Thermal correlation of the spin-½ XY antiferromagnet on the square–octagon lattice at T = 6

The infinite square–octagon lattice has sites A, B, C and D in each cell (x,y). The bonds are A–B, A–C, A–D(0,−1), B–C(−1,0), B–D, C–D and their translates, where a bare letter means cell 0. Each site has Pauli matrices X, Y, Z, and H is the sum of XᵢXⱼ + YᵢYⱼ over bonds. Bound ⟨X₁X₂⟩, where spin 1 is on A and spin 2 is on B, in any equilibrium state at temperature T = 6 that has all of H's symmetries.

Bounds are rounded outwards (lower ones down, upper ones up), unless marked "about". Gaps come from the printed numbers.

In equilibrium no local operator a can lower the free energy, which gives the energy–entropy balance ⟨a†[H,a]⟩/T ≥ ⟨a†a⟩ ln(⟨a†a⟩/⟨aa†⟩). The right side is convex, and so at least its tangent (1 + t)⟨a†a⟩ − c⟨aa†⟩ whenever c ≥ eᵗ.

Number the nearby sites 3 = C, 4 = D(0,−1), 5 = C(−1,0), 6 = D. Then [H, X₁] = −2iZ₁Y₂ − 2iZ₁Y₃ − 2iZ₁Y₄ and [H, Z₁] = −2iY₁X₂ + 2iX₁Y₂ − 2iY₁X₃ + 2iX₁Y₃ − 2iY₁X₄ + 2iX₁Y₄, and so on. Symmetry, with complex conjugation, reduces the averages needed below to m₁ = ⟨X₁X₂⟩, m₂ = ⟨Z₁Z₂⟩, m₃ = ⟨X₁X₄⟩, m₄ = ⟨X₂X₄⟩ and m₅ = ⟨X₂X₃⟩. Each inequality is scaled to whole numbers.

For a lower bound:
a = X₂ − X₁ − iY₁Z₂ + iZ₁Y₂ has ⟨a†a⟩ = 4 − 8m₁ − 4m₂, ⟨aa†⟩ = 4 + 4m₂ and ⟨a†[H,a]⟩ = 8 − 32m₁ − 8m₂ − 16m₃ + 16m₄ + 16m₅, and with t = 1, c = 11/4 gives 13 + 32m₁ + 53m₂ − 8m₃ + 8m₄ + 8m₅ ≥ 0.
a = Z₂ − iX₁Y₂ + iY₁X₂ − Z₁ has ⟨a†a⟩ = 4 − 8m₁ − 4m₂, ⟨aa†⟩ = 4 + 8m₁ − 4m₂ and ⟨a†[H,a]⟩ = 16 − 48m₁ − 16m₂ − 16m₃ + 16m₄ + 16m₅, and with t = 3/2, c = 9/2 gives 4 + 18m₁ − 4m₂ − m₃ + m₄ + m₅ ≥ 0.
Added with weights 1, 13, these make 65 + 266m₁ + m₂ − 21m₃ + 21m₄ + 21m₅ ≥ 0. As no m exceeds 1 in size, m₁ ≥ −129/266, about −0.485.

For an upper bound:
a = X₁X₂ + Y₁Y₂ + Z₁Z₂ has ⟨a†a⟩ = 3 − 4m₁ − 2m₂, ⟨aa†⟩ = 3 − 4m₁ − 2m₂ and ⟨a†[H,a]⟩ = −16m₁ − 16m₃ + 16m₄ + 16m₅, and with t = 0, c = 1 gives −m₁ − m₃ + m₄ + m₅ ≥ 0.
a = X₂ − X₁ + iY₁Z₂ − iZ₁Y₂ has ⟨a†a⟩ = 4 + 4m₂, ⟨aa†⟩ = 4 − 8m₁ − 4m₂ and ⟨a†[H,a]⟩ = −8 − 16m₁ − 8m₂ − 16m₃, and with t = 1/4, c = 9/7 gives −25 − 272m₁ − 241m₂ − 56m₃ ≥ 0.
a = Z₂ + iX₁Y₂ − iY₁X₂ − Z₁ has ⟨a†a⟩ = 4 + 8m₁ − 4m₂, ⟨aa†⟩ = 4 − 8m₁ − 4m₂ and ⟨a†[H,a]⟩ = −16 − 48m₁ + 16m₂ − 16m₃ − 16m₄ − 16m₅, and with t = 1/4, c = 9/7 gives −53 − 594m₁ + 53m₂ − 56m₃ − 56m₄ − 56m₅ ≥ 0.
Added with weights 220, 1, 4, these make −237 − 2868m₁ − 29m₂ − 500m₃ − 4m₄ − 4m₅ ≥ 0. As no m exceeds 1 in size, m₁ ≤ 25/239, about 0.105.

Imposing this for every a on k connected sites, at 12 equally spaced t up to ±1.1, with stationarity and positive density matrices on k + 1 sites, is a semidefinite program. Gaps are relative to the size of a 14-site cluster's uncertified −0.16.
k | shapes of k sites | unknown averages | m₁ ≥ | m₁ ≤ | gap | time
1 | 1 | 4 | −1.000 | 0.504 | 940% | 0.09 s
2 | 2 | 8 | −0.296 | −0.065 | 144% | 0.2 s
3 | 2 | 68 | −0.240 | −0.101 | 87% | 1 s

At k = 3, the range is [−0.708, 0.708] without the balance inequalities, [−0.655, −0.095] with only the negative t, [−0.242, −0.085] with only the positive t, and [−0.248, −0.098] with four t up to ±0.9. Leaving out stationarity changes neither end by as much as 0.001. At other temperatures, with the t spaced to suit, it is [−0.046, −0.037] at T = 24, [−0.101, −0.067] at T = 12, [−0.525, −0.109] at T = 3 and [−0.700, −0.069] at T = 3/2.